Error bounds on the inverse-distance sum at As in HAsS

HAsS lies in the yz plane, with z pointing from As to S and H on the +y side. It has As–H = 1.56 Å, As–S = 2.06 Å and ∠HAsS = 101°. Ĥ is the Coulomb Hamiltonian of 8 electrons (42 more are frozen) in 8 orbitals: 17a′² 18a′² 6a″² 19a′² of Hartree–Fock (RHF) in cc-pVDZ, and the span of their 4 most occupied MP2 natural virtuals. Its rounded integrals define a finite-basis problem, not the continuum one. Energies are in mEh, with totals counted from E(RHF) = −2632.268 Eh. The Fock levels are 17a′ −506 (42% on As), 18a′ −431, 6a″ −386 (63% on S), 19a′ −345 (72% on S), 7a″ 32 (60% on As), 20a′ 264 (57% on As), 21a′ 343 (47% on As) and 22a′ 620. Percentages are uncertified weights of orbitals on atoms and, below, of vectors in excitations i → a of the RHF determinant (only the largest are listed).

ψ is the lowest of 924 ¹A′ states (in Cs), and A is the inverse-distance sum at As, Σ1/r over the active electrons, with r measured from the As nucleus (in a₀⁻¹). Operators are projected on these states. Enclose ⟨A⟩ in ψ from the means E, a and standard deviations σ, Δ of Ĥ, A in trial states φ: configuration interaction with at most a given number of unpaired electrons, the seniority. A sharp floor under the second level may be used. Bounds are rounded outwards. Widths are taken from the printed bounds; other table entries, intermediate steps and diagnostics use unrounded values.

As an exception, ratios quoted in the text come from the printed numbers. Bounds on sin θ are rounded up, and the worst-case cos θ down.

The one-electron matrix of A has the rounded eigenvalues 0.223, 0.244, 0.27, 0.365, 0.387, 0.52, 0.562, 0.586. Filling the unrounded ones from either end with 4 pairs gives A₋ = 2.2 ≤ A ≤ A₊ = 4.12. Shell by shell, RHF gives 2×0.4032 (17a′) + 2×0.4001 (18a′) + 2×0.3401 (6a″) + 2×0.3078 (19a′) ≈ 2.902. The determinant's Δ² = 2×0.131² (6a″ → 7a″) + 2×0.115² (17a′ → 20a′) + 2×0.101² (18a′ → 21a′) + 2×0.0739² (19a′ → 22a′) + 2×0.0446² (18a′ → 20a′) + 2×0.0283² (18a′ → 22a′) + … ≈ 0.316², and its σ² = 281² is 13% 6a″² → 7a″², 11% 18a′ 6a″ → 7a″ 21a′ and 6.9% 17a′ 6a″ → 7a″ 20a′. The second ¹A′ level (73% 6a″ → 7a″), rounded down, is β = 165. A verified Cholesky factorization of Ĥ − β plus a rank-one term proves that only ψ lies below it (this step needs the whole matrix, and is not timed below).

Write ψ = φ cos θ + χ sin θ, with χ ⊥ φ. Any admixture of levels above β adds to the spread of φ's energy, so (Temple, Eckart) tan θ ≤ σ/(β − E), which for seniority 0 is 196.3/(165 + 38.7): at worst, sin θ = 0.6940 and cos θ = 0.7199. If B ⪰ 0 has mean b in φ, Cauchy–Schwarz gives ⟨B⟩ ≥ ⟨ψ|B|φ⟩²/b ≥ (b cos θ − Δ sin θ)²/b for a positive bracket (Weinhold). Here a = 2.913 and Δ = 0.2838. For B = A − 2.2 the bracket is 0.713×0.7199 − 0.2838×0.6940 = 0.316, so ⟨A⟩ ≥ 2.2 + 0.316²/0.713 ≈ 2.34. For B = 4.12 − A the bracket is 1.207×0.7199 − 0.2838×0.6940 = 0.672, so ⟨A⟩ ≤ 4.12 − 0.672²/1.207 ≈ 3.75.

The same steps for each trial state, with the milliseconds taken to find it, give:
φ | dimension | ms | E | σ | a | Δ | sin θ ≤ | lower | upper
RHF | 1 | <0.1 | 0.0 | 281 | 2.902 | 0.316 | 0.863 | A₋ | 4.03
seniority 0 | 70 | 0.5 | −38.7 | 196 | 2.913 | 0.284 | 0.694 | 2.34 | 3.75
seniority 2 | 390 | 8 | −43.7 | 181 | 2.920 | 0.282 | 0.655 | 2.37 | 3.69
seniority 4 | 750 | 47 | −72.8 | 25.2 | 2.919 | 0.248 | 0.106 | 2.85 | 2.99
seniority 6 | 910 | 87 | −73.0 | 15.4 | 2.919 | 0.248 | 0.0645 | 2.884 | 2.956

Every interval contains the RHF value, 2.9025, so the direction of the correlation shift is not decided. The width at seniority 6 is 4.4 times 0.0163, the distance from RHF's 2.9025 to the uncertified true 2.9188.

Diagonalization (uncertified) gives E₀ = −73.09 and ⟨A⟩ = 2.9188, and locates the slack. For some of the trial states, the table compares the bound on sin θ that an exact E₀ would allow with the true value, and then shows what the error χ is made of and how much it changes ⟨A⟩:
φ | E − E₀ | Eckart's √((E − E₀)/(β − E₀)) | true sin θ | χ | unsigned cosine of χ and (A − a)φ | linear term, sin 2θ ⟨χ, Aφ⟩ | ⟨A⟩ − a
seniority 0 | 34 | 0.38 | 0.19 | 88% doubles | 0.026 | 0.0027 | 0.0058
seniority 2 | 29 | 0.36 | 0.18 | 93% doubles | 0.045 | −0.0044 | −0.0010
seniority 4 | 0.33 | 0.038 | 0.014 | 74% quadruples | 0.015 | 0.00010 | 0.00014
seniority 6 | 0.11 | 0.022 | 0.0076 | 97% quadruples | 0.0034 | −1.3×10⁻⁵ | −8.7×10⁻⁷

At seniority 2, the bound on sin θ is 3.6 times the truth: it allows for an error only 238 above E₀, while the root-mean-square excitation is 1050. For seniority 2, (A − a)φ is 93% singles and χ mainly doubles, and taking the two as parallel overstates the linear term 22-fold.

With seniority 6's sin θ ≤ 0.0645, the same quantity at some other places is bounded too:
place | range | RHF | a | Δ | lower | upper
S | [2.06, 5.15] | 3.66 | 3.65 | 0.361 | 3.59 | 3.70
H | [1.56, 3.59] | 2.51 | 2.51 | 0.411 | 2.45 | 2.57

This proves the order H < As < S.

Varying As–S, with new orbitals, seniority 6 gives:
As–S | β − E | σ | sin θ ≤ | range | a | Δ | lower | upper
1.80 Å | 310 | 12.4 | 0.0400 | [2.37, 4.17] | 3.090 | 0.248 | 3.068 | 3.111
2.06 Å | 238 | 15.4 | 0.0645 | [2.2, 4.12] | 2.919 | 0.248 | 2.884 | 2.956
2.40 Å | 167 | 7.71 | 0.0461 | [1.94, 4.11] | 2.766 | 0.248 | 2.741 | 2.792
2.80 Å | 94 | 5.63 | 0.0600 | [1.74, 4.03] | 2.600 | 0.239 | 2.569 | 2.635

So ⟨A⟩ falls at each step from 1.80 Å to 2.80 Å.